Effective mass along ∇x from the ground state's density, in a face-centred cubic lattice with space group Fd3̄m

In the infinite continuum, H = −∇² + (∇²√ρ)/√ρ has ground state √ρ, where

ρ = 1 + 0.3 C₁ + 0.08 C₂
C₁ = sin(x + y) sin z + cos(x − y) cos z
C₂ = cos(2x + 2y) − cos(2x − 2y) + cyclic

For small k along ∇x the lowest band is φ|k|². Bound φ = m/m*, which is also a mean-field condensate's superfluid fraction at this density. “+ cyclic” adds the two images, under x → y → z → x, of all the terms before it in its sum.

Bounds are rounded outwards (lower ones down, upper ones up). Percentages come from the printed numbers.

For periodic u, the state √ρ exp(iκ(x + u)) has energy κ²J, where J = ⟨ρ|∇(x + u)|²⟩ is a mean over the cell. The best u is exact to order κ², so φ = min J. Subdividing the cell proves 0.09 ≤ ρ ≤ 1.31, so φ ≥ 0.09. By Cauchy–Schwarz, any conserved current also gives a lower bound. A uniform one gives φ ≥ 1/⟨1/ρ⟩ ≥ 0.87, and straight streamlines (Leggett) the mean of each line's harmonic mean, φ ≥ 0.91. At fixed x, ρ averages to 1, so no u(x) improves on φ ≤ 1.

Any u has a residual r = ∇·ρ∇(x + u), and correcting it would lower J by exactly ⟨r (−∇·ρ∇)⁻¹ r⟩. Replacing ρ there by its extremes puts the minimum between J − R/0.09 and J − R/1.31, where R = ⟨r (−∇²)⁻¹ r⟩. These eleven waves are needed, with −∇²f = tf:

wave | t | mean square
f₁ = cos(x + y) sin z − sin(x − y) cos z | 3 | 1/2
f₂ = cos 2x sin 2y + cos 2x sin 2z | 8 | 1/2
f₃ = sin(3x + y) cos z + cos(3x − y) sin z | 11 | 1/2
f₄ = sin(x + 3y) cos z − cos(x − 3y) sin z + cos(x + y) sin 3z + sin(x − y) cos 3z | 11 | 1
f₅ = sin 2x cos 2y cos 2z | 12 | 1/8
f₆ = sin 4x | 16 | 1/2
f₇ = cos(3x + 3y) sin z + sin(3x − 3y) cos z + sin(3x + y) cos 3z − cos(3x − y) sin 3z | 19 | 1
f₈ = sin(x + 3y) cos 3z + cos(x − 3y) sin 3z | 19 | 1/2
f₉ = sin 4x sin 2y sin 2z | 24 | 1/8
f₁₀ = cos 2x cos 4y sin 2z + cos 2x sin 2y cos 4z | 24 | 1/4
f₁₁ = sin 4x cos 4y + sin 4x cos 4z | 32 | 1/2

∇x·∇C₁ = f₁ and ∇x·∇C₂ = −4 f₂. So u = 0 has r = 0.3 f₁ − 0.32 f₂ and R = 0.3²×(1/2)/3 + 0.32²×(1/2)/8 ≈ 0.02140, giving 0.762 ≤ φ ≤ 0.984, which gains nothing from below. Next vary u in f₁ and f₂.

−∇·(C₁∇f₁) = 2 f₂ − 3 f₅
−∇·(C₂∇f₁) = −(1/2) f₁ − 3 f₃ + (7/2) f₇ + (7/2) f₈
−∇·(C₁∇f₂) = 2 f₁ + 4 f₃ + 2 f₄ − 3 f₇
−∇·(C₂∇f₂) = −4 f₂ − 8 f₆ − 24 f₉ + 12 f₁₀ + 8 f₁₁

With coefficients c₁ and c₂, J = 1 − 0.3 c₁ + 0.32 c₂ + 1.48 c₁² + 0.6 c₁c₂ + 3.84 c₂². Near its minimum, u = 0.11 f₁ − 0.05 f₂ has J ≈ 0.9752 and
r = 0.0044 f₁ − 0.002 f₂ + 0.0864 f₃ + 0.03 f₄ + 0.099 f₅ − 0.032 f₆ − 0.0758 f₇ − 0.0308 f₈ − 0.096 f₉ + 0.048 f₁₀ + 0.032 f₁₁.
Then R ≈ 0.000974 (its largest parts being 35% from f₃, 31% from f₇ and 10% from f₅), so 0.964 ≤ φ ≤ 0.975. The best u has the symmetry of ∇x·∇ρ, and all such waves up to a cutoff give:

symmetrized waves in u | J ≤ | φ ≥ | φ ≤ | width/(1 − φ) | time
2 with t ≤ 8 | 0.976 | 0.964 | 0.975 | 42% | 4 ms
5 with t ≤ 12 | 0.9747 | 0.9676 | 0.9742 | 25% | 1 ms
11 with t ≤ 24 | 0.9739 | 0.9722 | 0.9738 | 6.1% | 15 ms
26 with t ≤ 44 | 0.97370 | 0.97337 | 0.97368 | 1.2% | 2 ms
62 with t ≤ 83 | 0.973643 | 0.973606 | 0.973640 | 0.13% | 16 ms
138 with t ≤ 147 | 0.9736357 | 0.9736317 | 0.9736354 | 0.014% | 19 ms
307 with t ≤ 259 | 0.97363482 | 0.97363459 | 0.97363480 | 0.00080% | 63 ms

So 1.02707914 ≤ m*/m ≤ 1.02707937. Second order in ρ − 1 gives 1 − 0.02140, which is provably too high, by about 19% of 1 − φ.

Changing the modulation gives:

ρ | second order | certified φ
1 + 0.15 C₁ + 0.04 C₂ | 0.9947 | [0.9942, 0.9943]
1 − 0.15 C₁ − 0.04 C₂ | 0.9947 | [0.9949, 0.9950]
1 + 0.08 C₂ | 0.9936 | [0.9932, 0.9933]
1 + 0.3 C₁ | 0.9850 | [0.9846, 0.9847]